Moment bounds for a dimer of face-sharing t₂g ions with six electrons

The cluster has six orbitals and six electrons, with model parameters in eV:
- ions A and B: orbitals a, e and e′ at ε = 0; U = 2.5, J = 0.5
Each atom has Σ εᵢnᵢ + U Σ nᵢ↑nᵢ↓, plus Kanamori's (U − 5J/2)nᵢnⱼ − 2J Sᵢ·Sⱼ + J(c†ᵢ↑c†ᵢ↓cⱼ↓cⱼ↑ + h.c.) for each pair of its orbitals. The hopping −t Σσ (c†ᵢσ cⱼσ + h.c.) has t = 0.8 for A(a)–B(a); t = −0.2 for A(e)–B(e) and A(e′)–B(e′).

E(S) is this finite model's lowest energy with total spin S, measured from 6 eV, the rounded minimum without hopping. Do high-degree operators on single atoms or bilinears between atoms give the better lower bound?

Bounds are rounded outwards (lower ones down, upper ones up, after a tiny safety margin that can shift even round values). Gaps and percentages come from the printed numbers, and those marked ≤ are rounded up.

Writing n(s) for n electrons with spin s, the interacting atoms have these lowest energies at and near their fillings:
- A and B: 2(0) at 2; 2(1) at 1; 3(1/2) at 4.5; 3(3/2) at 3; 4(0) at 9.5; 4(1) at 8.5

Without hopping, a lowest state has 3(3/2) on A and 3(3/2) on B, at 3 + 3. With it, numerical eigenvectors give E(0) ≤ −0.5290, E(1) ≤ −0.4626, E(2) ≤ −0.3163 and E(3) ≤ 0.0001. For certified lower bounds we minimize ⟨H⟩ over symmetric moments that make ⟨X†Y⟩ positive semidefinite for X and Y in one list for the whole cluster, in a state annihilated by Σnᵢ − 6, by the total Sᶻ − S and S⁺, and by operators that lead to an impossible sector. The list always has 1, c, c† and the bilinears within each atom.

One route adds the bilinears between atoms, which gives the D, Q and G conditions. The other makes each interacting atom's density matrix positive, and adds the spin-½ parts of its cubic operators c†cc and quintic ones c†c†ccc, with adjoints, in which just one orbital, a hopping one, appears an odd number of times. For example, with A's orbitals numbered in order, the commutator of c₁↑ with that atom's energy is 2.5n₁↓c₁↑ + n₂↑c₁↑ + 1.5n₂↓c₁↑ − 0.5S⁻₂c₁↓ + 0.5c†₁↓c₂↓c₂↑ + n₃↑c₁↑ + 1.5n₃↓c₁↑ − 0.5S⁻₃c₁↓ + 0.5c†₁↓c₃↓c₃↑. Spin dressing adds Sᶻc↑ + S⁻c↓, with an ion's spin and another atom's hopping electron.

constraints | moments for each S | seconds | E(0) ≥ | E(1) ≥ | E(2) ≥ | gap/|E(0)|
atomic density matrices | 55, 106, 106 | 0.2 | −2.401 | −1.915 | −1.040 | 354%
those + cubic | 110, 216, 216 | 0.8 | −0.5596 | −0.5037 | −0.3284 | 5.8%
those + cubic + quintic | 629, 1254, 1254 | 10 | −0.5310 | −0.4871 | −0.3263 | 0.38%
DQG | 47, 96, 96 | 0.3 | −0.5873 | −0.4985 | −0.3164 | 11%
DQG + atomic density matrices | 66, 134, 134 | 0.6 | −0.5873 | −0.4985 | −0.3164 | 11%
both routes | 629, 1260, 1260 | 9.7 | −0.5310 | −0.4827 | −0.3164 | 0.38%
both + spin dressing | 674, 1368, 1368 | 14 | −0.5303 | −0.4670 | −0.3164 | 0.25%

For the singlet, which hopping takes down to −0.529 eV, DQG leaves 29 times the gap that the atomic route does. The trial states put the triplet 66.4 meV above the singlet, and the table proves at least 62 meV. These are some uncertified optimal moments for S = 0, each rounded on its own, where a hop is Σσ (c†c + h.c.).

mean of | first row | with cubic | DQG | last row | trial state, symmetrized
electrons in A(a) | 1.000 | 1.000 | 1.000 | 1.000 | 1.000
electrons in A(e) | 1.000 | 1.000 | 1.000 | 1.000 | 1.000
spin squared on A | 3.750 | 3.461 | 3.455 | 3.490 | 3.489
hop A(a)–B(a) | 2.000 | 1.099 | 1.156 | 1.097 | 1.097
hop A(e)–B(e) | −2.000 | −0.444 | −0.394 | −0.354 | −0.348
spin product of A and B | −3.750 | −3.461 | −3.455 | −3.490 | −3.489

Scaling every hopping changes the comparison as follows.

S | factor | E(S) ≤ | with cubic | gap | DQG | gap
0 | 0.25 | −0.0342 | −0.0370 | 8.2% | −0.0401 | 17%
0 | 0.5 | −0.1360 | −0.1462 | 7.5% | −0.1572 | 16%
0 | 2 | −1.8953 | −1.9527 | 3.0% | −1.9862 | 4.8%
0 | 4 | −5.7621 | −5.8083 | 0.80% | −5.8361 | 1.3%
1 | 0.25 | −0.0286 | −0.0321 | 12% | −0.0314 | 9.8%
1 | 0.5 | −0.1151 | −0.1283 | 11% | −0.1260 | 9.5%
1 | 2 | −1.7156 | −1.7934 | 4.5% | −1.7716 | 3.3%
1 | 4 | −5.1295 | −5.277 | 2.9% | −5.1711 | 0.81%
2 | 0.25 | −0.017330 | −0.01765 | 1.8% | −0.017331 | ≤0.01%
2 | 0.5 | −0.071528 | −0.0738 | 3.2% | −0.071529 | ≤0.01%
2 | 2 | −1.38266 | −1.4058 | 1.7% | −1.38267 | ≤0.01%
2 | 4 | −4.33720 | −4.3527 | 0.36% | −4.33721 | ≤0.01%